Two-sided bounds for a Dirac particle in an inverse square root

In the continuum in two dimensions (ħ = c = 1, unit mass), the radial Dirac equations are G′ + κG/r = (1 + E − V)F and F′ − κF/r = (1 − E + V)G, with V = −0.25/√r. Bound the lowest level above −1 for κ = −1/2, κ = −3/2 and κ = 1/2. Errors are relative to the binding energy 1 − E.

Bounds are rounded outwards (lower ones down, upper ones up). Errors come from the printed numbers.

Eliminating F shows that Q = ∫[(G′ + κG/r)²/(1 + E − V) + (1 − E + V)G²] dr vanishes on an eigenfunction. Its denominator is positive for E > −1, as V ≤ 0. Completing the square with any guess y(r) for −F/G gives Q ≥ ∫(1 + y²)(L − E)G² dr, where L = V + (1 − y² + y′ − 2κy/r)/(1 + y²). So E ≥ inf L. Since Q falls as E rises, any G with Q < 0 at a trial energy under 1 puts a level below it (Talman's minimax). Averages are taken in G². From a simple start, and with coefficients from convex optimization, each step adds the term that does best and can be rounded and proved in interval arithmetic, with near ties going to the shorter formula. A few of the others, picked by rank, are compared with it, using unrounded and uncertified optima. The tables give L at a few radii, the lower bound's error, and the time to round and prove it. Errors are measured from the middle of a validated node count's interval.

Take κ = −1/2.
1. With y = 0.16, L = V + (0.9744 + 0.16/r)/1.0256 ≥ 0.849, tightest at r ≈ 1.6.
2. Adding r/(2 + r) removes 90% of the error. That gain would be 97% as large with 1/(1 + r) and 46% with r/√(100 + r²). With y = 0.074 + 0.1373r/(2 + r), y′ + y/r = 0.074/r + 0.1373(4 + r)/(2 + r)² and L ≥ 0.8693, tightest at r ≈ 0.69 and 3.9.
3. Adding r/(0.1 + r) removes 61% of the error. That gain would be 95% as large with r/√(0.25 + r²) and 8.3% with r/√(25 + r²). With y = 0.012 + 0.132r/(2 + r) + 0.064r/(0.1 + r), y′ + y/r = 0.012/r + 0.132(4 + r)/(2 + r)² + 1.28(1 + 5r)/(1 + 10r)² and L ≥ 0.87062, tightest at r ≈ 3.5.
4. Adding e^(−0.5r) removes 58% of the error. That gain would be 78% as large with r/(25 + r²) and 11% with 1/(10 + r). With y = −0.036 + 0.206r/(2 + r) + 0.0563r/(0.1 + r) + 0.0488e^(−0.5r), y′ + y/r = −0.036/r + 0.206(4 + r)/(2 + r)² + 1.126(1 + 5r)/(1 + 10r)² + 0.0244(2/r − 1)e^(−0.5r) and L ≥ 0.8711, tightest at r ≈ 2.7.
A node count gives 0.871453 < E < 0.871454.
step | L(0.3) | L(1.2) | L(2.7) | L(5.2) | L(10) | error | time
1 | 1.014 | 0.852 | 0.856 | 0.870 | 0.887 | 17% | 10 ms
2 | 0.8821 | 0.8701 | 0.8697 | 0.8696 | 0.8724 | 1.7% | 80 ms
3 | 0.87695 | 0.87131 | 0.87077 | 0.87108 | 0.87426 | 0.65% | 0.2 s
4 | 0.87282 | 0.87172 | 0.87110 | 0.87135 | 0.87117 | 0.27% | 0.4 s
G = √r e^(−0.3r) has ⟨V⟩ = −√15 √π/40 ≈ −0.171617 and ⟨0.3²/(1.8725 − V)⟩ ≈ 0.044102, whose sum is below −0.1275, so E ≤ 0.8725 (0.81%). G = √r e^(−0.334√(r² + 1)) has ⟨V⟩ ≈ −0.1721094 and ⟨(0.334r/√(1 + r²))²/(1.87164 − V)⟩ ≈ 0.0437462, whose sum is below −0.12836, so E ≤ 0.87164 (0.15%). The Schrödinger equation gives about 0.871886, rest mass included, which these bounds exclude even without the node count.

Take κ = −3/2.
1. With y = 0.11, L = V + (0.9879 + 0.33/r)/1.0121 ≥ 0.9281, tightest at r ≈ 6.8.
2. Adding 1/(5 + r) removes 96% of the error. That gain would be 93% as large with r e^(−0.05r). With y = 0.145 − 0.503/(5 + r), y′ + 3y/r = 0.435/r − 0.503(15 + 2r)/(r(5 + r)²) and L ≥ 0.93161, tightest at r ≈ 8.8.
3. Adding e^(−0.2r) removes 81% of the error. That gain would be 93% as large with r e^(−0.5r). With y = 0.1574 − 0.7452/(5 + r) + 0.03221e^(−0.2r), y′ + 3y/r = 0.4722/r − 0.7452(15 + 2r)/(r(5 + r)²) + 0.006442(15/r − 1)e^(−0.2r) and L ≥ 0.93174, tightest at r ≈ 2.5, 8.0 and 20.
A node count gives 0.9317707 < E < 0.9317708.
step | L(2) | L(4.9) | L(8.3) | L(13) | L(20) | error | time
1 | 0.9623 | 0.9297 | 0.9286 | 0.9318 | 0.9365 | 5.4% | 10 ms
2 | 0.93192 | 0.93172 | 0.93162 | 0.93181 | 0.93262 | 0.24% | 90 ms
3 | 0.931820 | 0.931780 | 0.931741 | 0.931756 | 0.931742 | 0.045% | 0.2 s
G = r^(3/2) e^(−0.22r) has ⟨V⟩ = −√11 √π/64 ≈ −0.0918526 and ⟨0.22²/(1.93207 − V)⟩ ≈ 0.0239181, whose sum is below −0.06793, so E ≤ 0.93207 (0.44%). G = r^(3/2) e^(−0.246√(r² + 16)) has ⟨V⟩ ≈ −0.09113678 and ⟨(0.246r/√(16 + r²))²/(1.931807 − V)⟩ ≈ 0.02294326, whose sum is below −0.068193, so E ≤ 0.931807 (0.053%).

Take κ = 1/2.
1. With y = −0.16, L = V + (0.9744 + 0.16/r)/1.0256 ≥ 0.8499, tightest at r ≈ 1.6.
2. Adding 1/(0.5 + r) removes 98% of the error. That gain would be 98% as large with r/(1 + r). With y = 0.134 − 1.227/(0.5 + r), y′ − y/r = −0.134/r + 2.454(1 + 4r)/(r(1 + 2r)²) and L ≥ 0.9296, tightest at r ≈ 1.9 and 8.4.
3. Adding r/(1 + r²) removes 56% of the error. That gain would be 83% as large with e^(−2r). With y = 0.136 − 1.6/(0.5 + r) + 0.319r/(1 + r²), y′ − y/r = −0.136/r + 3.2(1 + 4r)/(r(1 + 2r)²) − 0.638r²/(1 + r²)² and L ≥ 0.93028, tightest at r ≈ 2.4 and 8.3.
A node count gives 0.9308227 < E < 0.9308228.
step | L(2) | L(4.6) | L(8) | L(13) | L(20) | error | time
1 | 0.8513 | 0.8674 | 0.8812 | 0.8927 | 0.9020 | 117% | 10 ms
2 | 0.9298 | 0.9305 | 0.9297 | 0.9304 | 0.9324 | 1.8% | 80 ms
3 | 0.93058 | 0.93064 | 0.93028 | 0.93086 | 0.93257 | 0.78% | 0.3 s
G = r^(3/2) e^(−0.22r) has ⟨V⟩ = −√11 √π/64 ≈ −0.0918526 and ⟨(2/r − 0.22)²/(1.93102 − V)⟩ ≈ 0.0228641, whose sum is below −0.06898, so E ≤ 0.93102 (0.29%). G = r^1.66 e^(−0.247r) has ⟨V⟩ ≈ −0.09288450 and ⟨(2.16/r − 0.247)²/(1.930885 − V)⟩ ≈ 0.02376902, whose sum is below −0.069115, so E ≤ 0.930885 (0.090%).

Without the node counts, the best bounds above put E(−3/2) − E(−1/2) between 0.06010 and 0.06071, and E(1/2) − E(−3/2) between −0.00153 and −0.00085, which fixes the sign of this spin–orbit splitting.